Closed walks for free fermions on an infinite decorated chain of three sites per cell

Each site has one fermion mode, and the number of particles is free. H is the sum of h over all shifts of the site numbers by multiples of 3. Enclose the ground-state energy per cell, e₀, for
  (a) h = (−c₁†c₂ − c₁†c₄ − c₂†c₃ − c₂†c₄ + c₂†c₆ − c₃†c₄ + h.c.)
  (b) h = (−2c₁†c₂ − 2c₁†c₄ − 2c₂†c₃ − c₂†c₄ − c₂†c₆ − 2c₃†c₄ + h.c.) + c₁†c₁ − c₂†c₂ + c₃†c₃
  (c) h = (−c₁†c₂ + c₁†c₄ + c₂†c₃ + c₂†c₄ − 2c₂†c₆ + c₃†c₄ + h.c.) + c₂†c₂

Bounds, including intermediate ones, are rounded outwards (lower ones down, upper ones up). Percentages come from the rounded numbers as printed.

(a) Let T be the one-particle matrix, with traces per cell. Filling its negative levels gives e₀ = (tr T − S)/2, with S = tr |T|. S is bounded through the traces of powers of T, which are sums over closed walks. Here tr T = 0. Applied to each site's unit vector, T, T² and T³ give the nonzero amplitudes (with × marking repeats)
  site 1: {−1 ×5}, {−1, 1 ×9, 2, 5}, {−9 ×2, −8, −7, −6 ×2, −2, −1 ×9, 1}
  site 2: {−1 ×3, 1}, {1 ×4, 2, 4}, {−8, −6 ×2, −4, −2 ×3, −1 ×4, 4}
  site 3: {−1 ×2, 1}, {−1 ×3, 1 ×5, 3}, {−7, −6, −2, −1 ×7, 1 ×3, 4}
Their squared norms add up to tr T² = 5 + 4 + 3 = 12, tr T⁴ = 39 + 24 + 17 = 80 and tr T⁶ = 361 + 184 + 115 = 660. By Hölder's inequality, √((tr T²)³/tr T⁴) ≤ S ≤ √(n tr T²) for n sites. That is √(12³/80) ≤ S ≤ √(3·12), or 4.6475 ≤ S ≤ 6.

By the rows' sums of absolute values, every level has a size x between 0 and 5. Sum over the levels a polynomial that is nonnegative there, and whose only odd power is x:
  (x − 2)²(5 − x)(x + 9) = −x⁴ + 57x² − 196x + 180, so S ≤ (−80 + 57·12 + 180·3)/196 = 286/49 ≤ 5.8368
  (x² − 4x + 3)²(x² + 8x + 19) = x⁶ − 23x⁴ + 235x² − 384x + 171, so S ≤ (660 − 23·80 + 235·12 + 171·3)/384 = 2153/384 ≤ 5.6068
  x(2x − 5)²(5 − x)(8x² + 80x + 225) = −32x⁶ + 1300x⁴ − 18125x² + 28125x, so S ≥ (32·660 − 1300·80 + 18125·12)/28125 ≥ 4.7864
Finally, e₀ = −S/2.

Hence −2.8034 ≤ e₀ ≤ −2.3932, a gap of 17% of the upper bound's depth below the spectrum's mean (at 0). A grid of wavevectors gives −2.675 (uncertified).

(b) Here tr T = 1. Applied to each site's unit vector, T, T² and T³ give the nonzero amplitudes
  site 1: {−2 ×4, −1, 1}, {−2 ×3, 2 ×2, 4 ×5, 8, 9, 18}, {−74 ×2, −58, −56, −27, −16 ×2, −8 ×6, −4, 1, 18}
  site 2: {−2 ×2, −1 ×3}, {2 ×2, 4 ×5, 8, 11}, {−56, −40, −27 ×3, −24 ×2, −16, −8 ×7, −4}
  site 3: {−2 ×2, −1, 1}, {−2, 2 ×4, 4 ×2, 9, 10}, {−58, −40, −27, −16 ×3, −8 ×3, −4 ×4, 1, 10}
So tr T² = 18 + 11 + 10 = 39, tr T⁴ = 569 + 273 + 233 = 1075 and tr T⁶ = 19418 + 8795 + 6818 = 35031. By Hölder's inequality, √(39³/1075) ≤ S ≤ √(3·39), or 7.4283 ≤ S ≤ 10.8167.

Now x ≤ 10:
  (2x − 7)²(10 − x)(x + 17) = −4x⁴ + 827x² − 5103x + 8330, so S ≤ (−4·1075 + 827·39 + 8330·3)/5103 ≤ 10.3749
  (x² − 8x + 12)²(x² + 16x + 76) = x⁶ − 92x⁴ + 3760x² − 12288x + 10944, so S ≤ (35031 − 92·1075 + 3760·39 + 10944·3)/12288 ≤ 9.4078
  x(x − 5)²(10 − x)(2x² + 40x + 225) = −2x⁶ + 325x⁴ − 18125x² + 56250x, so S ≥ (2·35031 − 325·1075 + 18125·39)/56250 ≥ 7.6011
Finally, e₀ = (1 − S)/2.

Hence −4.2039 ≤ e₀ ≤ −3.3005, a gap of 24% of the upper bound's depth below the spectrum's mean (at 1/2). A grid of wavevectors gives −3.851.

(c) Here tr T = 1. Applied to each site's unit vector, T, T² and T³ give the nonzero amplitudes
  site 1: {−1, 1 ×4}, {−2, −1 ×4, 1 ×5, 2, 5}, {−12, −4, −3, −2, −1 ×2, 1 ×3, 2, 3, 5 ×2, 8, 12}
  site 2: {−2, −1, 1 ×3}, {−3 ×2, −2, −1 ×3, 1, 2, 8}, {−20, −12, −7 ×2, −4, −3, −1 ×3, 1 ×2, 3, 6, 12, 15 ×2}
  site 3: {−2, 1 ×2}, {−2 ×4, −1, 1 ×2, 2 ×2, 6}, {−20, −4 ×2, −3 ×2, −2, −1, 1, 2 ×3, 6, 7, 8, 15}
So tr T² = 5 + 8 + 6 = 19, tr T⁴ = 42 + 94 + 63 = 199 and tr T⁶ = 449 + 1311 + 842 = 2602. By Hölder's inequality, √(19³/199) ≤ S ≤ √(3·19), or 5.8708 ≤ S ≤ 7.5499.

Now x ≤ 6:
  (2x − 5)²(6 − x)(x + 11) = −4x⁴ + 339x² − 1445x + 1650, so S ≤ (−4·199 + 339·19 + 1650·3)/1445 = 2119/289 ≤ 7.3322
  (x² − 6x + 8)²(x² + 12x + 44) = x⁶ − 48x⁴ + 1200x² − 3456x + 2816, so S ≤ (2602 − 48·199 + 1200·19 + 2816·3)/3456 ≤ 7.0307
  x(x − 3)²(6 − x)(2x² + 24x + 81) = −2x⁶ + 117x⁴ − 2349x² + 4374x, so S ≥ (2·2602 − 117·199 + 2349·19)/4374 ≥ 6.0704
Finally, e₀ = (1 − S)/2.

Hence −3.0154 ≤ e₀ ≤ −2.5352, a gap of 16% of the upper bound's depth below the spectrum's mean (at 1/2). A grid of wavevectors gives −2.917.